Two-sided bounds on the π ionization energies of NH₂CHCHCHCHCHO

C₅H₇NO is the planar all-trans zigzag NH₂–CH–CH–CH–CH–CH–O, numbered 1 to 7 in that order. Its chain bonds lie in the yz plane at ±30° to +y, with the even atoms towards +z, and all its angles are 120°. It has N1–C2 = 1.36, C2–C3 = 1.37, C3–C4 = 1.44, C4–C5 = 1.37, C5–C6 = 1.46, C6–O7 = 1.22, N–H = 1.01 and C–H = 1.09 Å. Ĥ is the Coulomb Hamiltonian of 8 π electrons (44 more are frozen) in 7 orbitals: π₁² π₂² π₃² π₄² of Hartree–Fock (RHF) in cc-pVDZ, and the 3 virtual π combinations closest to the STO-3G space. Its rounded integrals define a finite-basis problem, not the continuum one. Energies are in eV, with totals counted from E(RHF) = −322.706 Eh. The Fock levels are π₁ −14.43 (49% on N1), π₂ −13.80 (46% on O7), π₃ −11.18 (32% on C4), π₄ −7.60, π₅ 4.60 (28% on C4), π₆ 8.39 (29% on C6) and π₇ 11.10 (27% each on C4 and C5). Percentages are uncertified weights of orbitals on atoms and, below, of vectors in excitations i → a of the RHF determinant (only the largest are listed).

ψ is the lowest of 490 ¹A′ states (in Cs). Bound the vertical ionization energies I₁ ≤ I₂ ≤ …, counted within each symmetry, to ²A″ states of C₅H₇NO⁺ in the same orbitals, with trial spaces of up to n + 1 holes and n particles (1h, 2h1p, …) and sharp floors under higher levels. Bounds are rounded outwards. Widths are taken from the printed bounds; other table entries, intermediate steps and diagnostics use unrounded values.

As exceptions, the intervals for I + ε and comparisons between bounds come from the printed numbers. In the tables, the Ritz value θ₁ is an upper bound, and so is rounded up.

A converged Temple bound fixes ψ's energy at −1.9341. Counted from there, Ritz values θ_j are upper bounds on I_j. Let W be the Gram matrix of their residuals, with W₁₁ = σ₁². Let β_m be level m + 1, rounded down after an untimed diagonalization and proved by a Cholesky factorization, so that I_(m+1) ≥ β_m. If θ_m < β_m, the eigenvalues of the m×m matrix θ_j δ_jk − W_jk/√((β_m − θ_j)(β_m − θ_k)) are lower bounds on I₁ to I_m (Lehmann; Temple for m = 1).

²A″ has 784 states, beginning with 87% π₄ hole, 70% π₃ hole, 53% π₂ hole and 64% π₁ hole, and β₁ = 10.16, β₂ = 12.02 and β₃ = 12.65. The bare π₄ hole has θ = 7.600 + 1.934, and 27% of its variance is from 2h1p terms; its largest part is 8.8% π₃ π₄ → π₅. At 3h2p, θ₁ = 7.405, θ₂ = 10.415, W₁₁ = 4.891, W₂₂ = 7.537 and |W₁₂| = 0.4521. Temple gives I₁ ≥ 7.405 − 4.891/(10.16 − 7.405) ≈ 5.62. For m = 2 the diagonal is 7.405 − 4.891/4.615 = 6.35 and 10.415 − 7.537/1.605 = 5.72, and the coupling 0.4521/√(4.615×1.605) = 0.166, so I₁ ≥ 5.67 and I₂ ≥ 6.38.
space | size | ms | θ₁ | σ₁ | I₁ ≥ (m = 1) | I₁ ≥ (m = 2) | I₁ ≥ (m = 3) | I₂ without β₁ | I₃ without β₂
1h | 4 | 3 | 9.54 | 6.51 | −58.18 | – | – | ≤ 13.12 | ≤ 15.74
2h1p | 52 | 3 | 8.73 | 5.82 | −14.89 | −70.03 | – | [−1.38, 11.63] | ≤ 13.28
3h2p | 244 | 8 | 7.41 | 2.21 | 5.62 | 5.67 | −11.28 | [6.46, 10.42] | [7.07, 12.31]
4h3p | 540 | 26 | 7.32 | 1.47 | 6.56 | 6.82 | 6.88 | [9.05, 10.22] | [10.05, 12.06]
5h4p | 732 | 60 | 7.275 | 0.323 | 7.237 | 7.252 | 7.254 | [10.103, 10.170] | [11.79, 12.03]
6h5p | 780 | 65 | 7.2727 | 0.148 | 7.2651 | 7.2680 | 7.2686 | [10.1577, 10.1675] | [12.004, 12.024]
At 6h5p, m = 3 is 1.9 times as tight as Temple. At 3h2p, m = 3 is 10 times looser than Temple.

The best bounds, including those from β, compare with Koopmans' theorem (ε is the Fock level, as rounded) as follows, for the distinct tabulated levels enclosed to within 2 eV:
state | largest part | I | width/I | Koopmans' −ε | I + ε
1 ²A″ | 87% π₄ hole | [7.2686, 7.2727] | 0.056% | 7.60 | [−0.3314, −0.3273]
2 ²A″ | 70% π₃ hole | [10.16, 10.1675] | 0.074% | 11.18 | [−1.0200, −1.0125]
3 ²A″ | 53% π₂ hole | [12.02, 12.024] | 0.033% | 13.80 | [−1.780, −1.776]